Three protons and three neutrons in the 0f7/2 shell with a hexadecapole force: bounds on the lowest I = 2, T = 0 level

Three protons and three neutrons occupy one j = 7/2 orbit, a finite basis of 16 states. In MeV,
H = −n₀ − 0.37 n₁ + 0.33 n₂ + 0.44 n₃ − 0.11 n₄ − 0.45 n₅ + 0.33 n₆ − 0.07 n₇,
where n_J counts the pairs of angular momentum J = 0, …, 7 (isospin 1 for even J, 0 for odd). The pair energies are those of a pure hexadecapole–hexadecapole attraction, rounded. Bound E, the lowest of the four levels with total spin I = 2 and isospin T = 0.

Bounds are rounded outwards (lower ones down, upper ones up), and the certificate's collected terms down. Gaps and percentages come from the printed numbers.

⟨H⟩ depends only on the mean n_J ≥ 0, so minimizing it under any conditions that every state obeys bounds E from below. There are 6·5/2 = 15 pairs, so E ≥ 15·(−1) = −15. Written as a sum over pairs, T² fixes Y = n₀ + n₂ + n₄ + n₆ at T(T + 1)/2 + 3·6·4/8 = 9. Likewise I² fixes X = 2 n₁ + 6 n₂ + 12 n₃ + 20 n₄ + 30 n₅ + 42 n₆ + 56 n₇ at I(I + 1) + 6·4·j(j + 1) = 6 + 378 = 384. These sum rules give −7.90, at n₀ = 55/7, n₆ = 8/7 and n₇ = 6.

The square of the rank-k multipole operator (k = 2, …, 7) can't be negative. Recoupled into pairs, it is G_k = 6 + 2 Σ R_k(J) n_J ≥ 0, with R_k(J) = −8(−1)^J{7/2 7/2 J; 7/2 7/2 k} (a 6j symbol). The isovector one (k ≥ 1) is G′_k = 18 + 2 (Σ_(J even) − 3 Σ_(J odd)) R_k(J) n_J ≥ 0. The SO(5) quasi-spin Casimir gives n₀ = [(6 − v)(16 − v)/4 + t(t + 1)]/8 at seniority v and reduced isospin t. State counting allows (v, t) = (4, 1) and (6, 0), with n₀ = 1 and 0, so n₀ ≤ 1.

Of these 14 inequalities the minimum violates six. Each step imposes the violated one that raises the bound most. Only the closest runners-up are named, and bounds come from the unrounded minima.
1. Imposing n₀ ≤ 1 gives E ≥ −3.94, at n₀ = 1, n₄ = 8, n₅ = 56/13 and n₇ = 22/13. In its place, G₇ (which was −9.7) would give −4.90, G₅ (which was −9.8) would give −5.46 and G′₁ (which was −25) would give −6.23.
2. G′₅ = 18 − (6006 n₀ − 858 n₁ − 3146 n₂ − 234 n₃ + 2678 n₄ + 6534 n₅ + 742 n₆ + 294 n₇)/3003 is −0.673 there. Imposing G′₅ ≥ 0 gives E ≥ −3.87, at n₀ = 1, n₁ ≈ 0.143, n₄ = 8, n₅ ≈ 4.01 and n₇ ≈ 1.85. In its place, G₂ (which was −0.27) would give −3.91.
3. G₅ = 6 − (6006 n₀ + 286 n₁ − 3146 n₂ + 78 n₃ + 2678 n₄ − 2178 n₅ + 742 n₆ − 98 n₇)/3003 is −0.179 there. Imposing G₅ ≥ 0 gives E ≥ −3.85, at n₀ = 1, n₁ ≈ 0.0981, n₂ ≈ 0.0692, n₄ ≈ 7.93, n₅ ≈ 4.07 and n₇ ≈ 1.84.
Now all 14 hold. For a certificate, subtract the conditions with rounded multipliers, collect terms, and give all 15 pairs the lowest coefficient:
H ≥ H − 0.4623 (1 − n₀) − 0.1462 G′₅ − 0.1262 G₅ − 0.4193 (Y − 9) − 0.006295 (X − 384)
≥ 2.3398 − 0.4122 n₀ − 0.4124 n₁ − 0.4125 n₂ + 0.3563 n₃ − 0.4123 n₄ − 0.4123 n₅ − 0.2864 n₆ − 0.4124 n₇
≥ 2.3398 − 15·0.4125 ≥ −3.85.
Leaving out one group at a time, the linear program falls to −4.43 without seniority, to −3.91 without the G′_k and to −3.87 without the odd-rank G_k, and can spare the even-rank G_k.

Trial states in this sector bound E from above. One of greatest G₂, with n_J ≈ 0.93, 1.20, 2.47, 1.25, 2.20, 1.29, 3.39, 2.26, gives E ≤ 0.13. The best I = 2, T = 0 vector in 236 determinants (70 ms), with n_J ≈ 0.98, 0.82, 1.71, 0.96, 3.90, 2.12, 2.41, 2.10, gives E ≤ −1.03. The best vector's excess of 2.82 MeV over −3.85 comes from the certificate's terms (multiplier times value in the unrounded state), led by 0.1462·9.25 for G′₅ (48%), 0.7688·0.957 for n₃ (26%), 0.1262·3.26 for G₅ (15%) and 0.1261·2.41 for n₆ (11%).

For O of the form a†a†a† (T1) or a†a†a (T2), the three-body terms of O†O + OO† ≥ 0 cancel, which leaves 37 matrix conditions on the n_J, of size ≤ 8. Step 3 violates 17, above all T2 at rank 11/2 and isospin 1/2. That one implies −46 n₀ + 59 n₁ + 126 n₂ + 35 n₃ − 48 n₄ + 20 n₅ + 5 n₆ + 52 n₇ ≥ 0, where step 3 has −235, and this cut alone gives −3.07. With all 37, a minimum (uncertified) has n_J ≈ 1.00, 0.83, 0.96, 0.00, 5.69, 3.20, 1.35, 1.97.
conditions | E ≥ | gap | time
sum rules | −7.90 | 421% | <1 ms
linear program | −3.85 | 173% | <1 ms
+ T1 | −3.34 | 142% | 10 ms
+ T2 | −2.76 | 106% | 40 ms
Gaps to the upper bound are shares of the 1.63 MeV of binding below 0.60, the mean energy of all T = 0 states. So −2.76 ≤ E ≤ −1.03 MeV, with the lower bound from the T2 row, whose own certificate isn't printed.

Adding ⟨H⟩ ≤ −1.03 and extremizing each n_J encloses its mean in the true lowest state.
J | linear program | + T1, T2
0 | 0.00 to 1.00 | 0.00 to 1.00
1 | 0.00 to 3.53 | 0.00 to 2.41
2 | 0.00 to 4.14 | 0.37 to 3.11
3 | 0.00 to 2.29 | 0.00 to 1.77
4 | 0.34 to 9.00 | 2.03 to 7.68
5 | 0.00 to 6.00 | 0.88 to 4.87
6 | 0.00 to 5.23 | 0.00 to 4.50
7 | 0.00 to 4.10 | 0.21 to 3.24